Casimir bounds for Ni₅Cu₄ as a 9-site fragment of the simple cubic lattice

Sites 1, 3, 5, 7, 9 are Ni²⁺ (s = 1); sites 2, 4, 6, 8 are Cu²⁺ (s = 1/2). H = Σ J Sᵢ·Sⱼ over 10 bonds (model values, cm⁻¹):
J = 60 on 1–2, 2–3, 4–5, 4–7, 5–6, 5–8, 6–9
J = 20 on 2–5, 7–8, 8–9
Bound E₀, the lowest of its 3888 energies, by splitting H into solvable pieces.

Bounds are rounded outwards (lower ones down, upper ones up). Gaps, the slack and its shares come from the printed numbers.

If H is a sum of pieces, E₀ is at least the sum of their lowest eigenvalues. S(A) sums the spins on the sites A, so S(A)² = Σ s(s+1) + 2Σ Sᵢ·Sⱼ. Two such spins of sizes a and b, coupled to c (written a ⊗ b → c), have S(A)·S(B) = [c(c+1) − a(a+1) − b(b+1)]/2. Images are under the 4 symmetries generated by (1 3) and (4 6)(7 9).

Minimizing each bond, E₀ ≥ −7×60×(1/2)×(1 + 1) − 3×20×(1/2)×(1 + 1) = −480. That would need S₂·S(1,3,5) = −3×1 = −3, below its minimum −2.

A star is a site with some of its neighbours. A linear program shares the couplings among stars:
  20 S₂·S(1,3,5) ≥ −20×(1/2)×(3 + 1) = −40
  20 S₈·S(5,7,9) ≥ −20×(1/2)×(3 + 1) = −40
  40 S₂·S(1,3) ≥ −40×(1/2)×(2 + 1) = −60
  60 S₄·S(5,7) ≥ −60×(1/2)×(2 + 1) = −90; likewise S₆·S(5,9)
  40 S₅·S₈ ≥ −40×(1/2)×(1 + 1) = −40
Pairs in several pieces get their full J: 40 + 20 = 60 on 1–2, 5–8 (and pairs equivalent by symmetry). So E₀ ≥ −40 − 40 − 60 − 2×90 − 40 = −360. Bicliques such as S(4,8)·S(5,7) gain nothing.

Any state's mean energy bounds E₀ from above. A collinear state with 2, 4, 6, 8 down satisfies every bond and gives −7×30 − 3×10 = −240. In a coupled state Sᵢ acts as gᵢS(A) (projection theorem), with g = 1 at first. Joining A to B adds the energy K times the product S(A)·S(B), where K = Σ J gᵢgⱼ over the bonds between them:
  Align S(1,3) to 2: g = 1/2.
  Align S(4,8) to 1: g = 1/2.
  Align S(5,9) to 2: g = 1/2.
  S(5,9) with S₆, 2 ⊗ 1/2 → 3/2: product (3.75 − 6 − 0.75)/2 = −1.5, K = 2×60×(1/2) = 60, energy −90; g scales by (6 − 1.5)/3.75 = 6/5 and −1/5.
  S(1,3) with S₂, 2 ⊗ 1/2 → 3/2: product (3.75 − 6 − 0.75)/2 = −1.5, K = 2×60×(1/2) = 60, energy −90; g scales by (6 − 1.5)/3.75 = 6/5 and −1/5.
  S(5,6,9) with S₇, 3/2 ⊗ 1 → 5/2: product (8.75 − 3.75 − 2)/2 = 1.5, K = 0, energy 0; g scales by (3.75 + 1.5)/8.75 = 3/5 and 2/5.
  S(4,8) with S(5,6,7,9), 1 ⊗ 5/2 → 3/2: product (3.75 − 2 − 8.75)/2 = −3.5, K = 2×60×(9/25)×(1/2) + 60×(2/5)×(1/2) + 20×(2/5)×(1/2) + 20×(9/25)×(1/2) = 41.2, energy −144.2; g scales by (2 − 3.5)/3.75 = −2/5 and 7/5.
  S(1,2,3) with S(4…9), 3/2 ⊗ 3/2 → 3: product (12 − 3.75 − 3.75)/2 = 2.25, K = 20×(−1/5)×(63/125) = −2.016, energy −4.536.
So E₀ ≤ −2×90 − 144.2 − 4.536 = −328.736, with S = 3.

method | certified E₀ | relative gap to −341.53
10 bonds | ≥ −480.00 | 41%
+ 23 stars | ≥ −360.00 | 5.4%
+ 2 bicliques | ≥ −360.00 | 5.4%
+ mixtures of S(A)², S(B)², S(A)·S(B) (0.1 s) | ≥ −360.00 | 5.4%
SDP, ⟨O†O⟩ ≥ 0 for O linear in the spins (19 moments, <0.1 s) | ≥ −587.88 | 72%
SDP, O quadratic (218 moments, 0.1 s) | ≥ −342.92 | 0.41%
collinear | ≤ −240.00 | 30%
coupled | ≤ −328.73 | 3.7%
diagonalization (blocks ≤ 200, <0.1 s) | −341.54 to −341.53 | 0

Uncertified ⟨Sᵢ·Sⱼ⟩, averaged over images, in the ground state (coupled state in brackets): −0.743 (−0.750) on 1–2, −0.319 (−0.227) on 2–5, −0.650 (−0.690) on 4–5, −0.811 (−0.725) on 4–7, −0.817 (−0.630) on 5–8, −0.540 (−0.665) on 7–8. The last split's slack, −341.53 + 360 = 18.47, divides among its pieces by how far their means in that state (from unrounded correlations) exceed their minima:
piece | mean | minimum | share with images
40 S₅·S₈ | −32.7 | −40 | 40%
60 S₄·S(5,7) | −87.68 | −90 | 25%
20 S₂·S(1,3,5) | −36.1 | −40 | 21%
20 S₈·S(5,7,9) | −37.94 | −40 | 11%
40 S₂·S(1,3) | −59.44 | −60 | 3%

Diagonalization finds S = 3 for the ground state. It puts other total spins, led by 2, above −336.32, so at least 5.21 cm⁻¹ higher.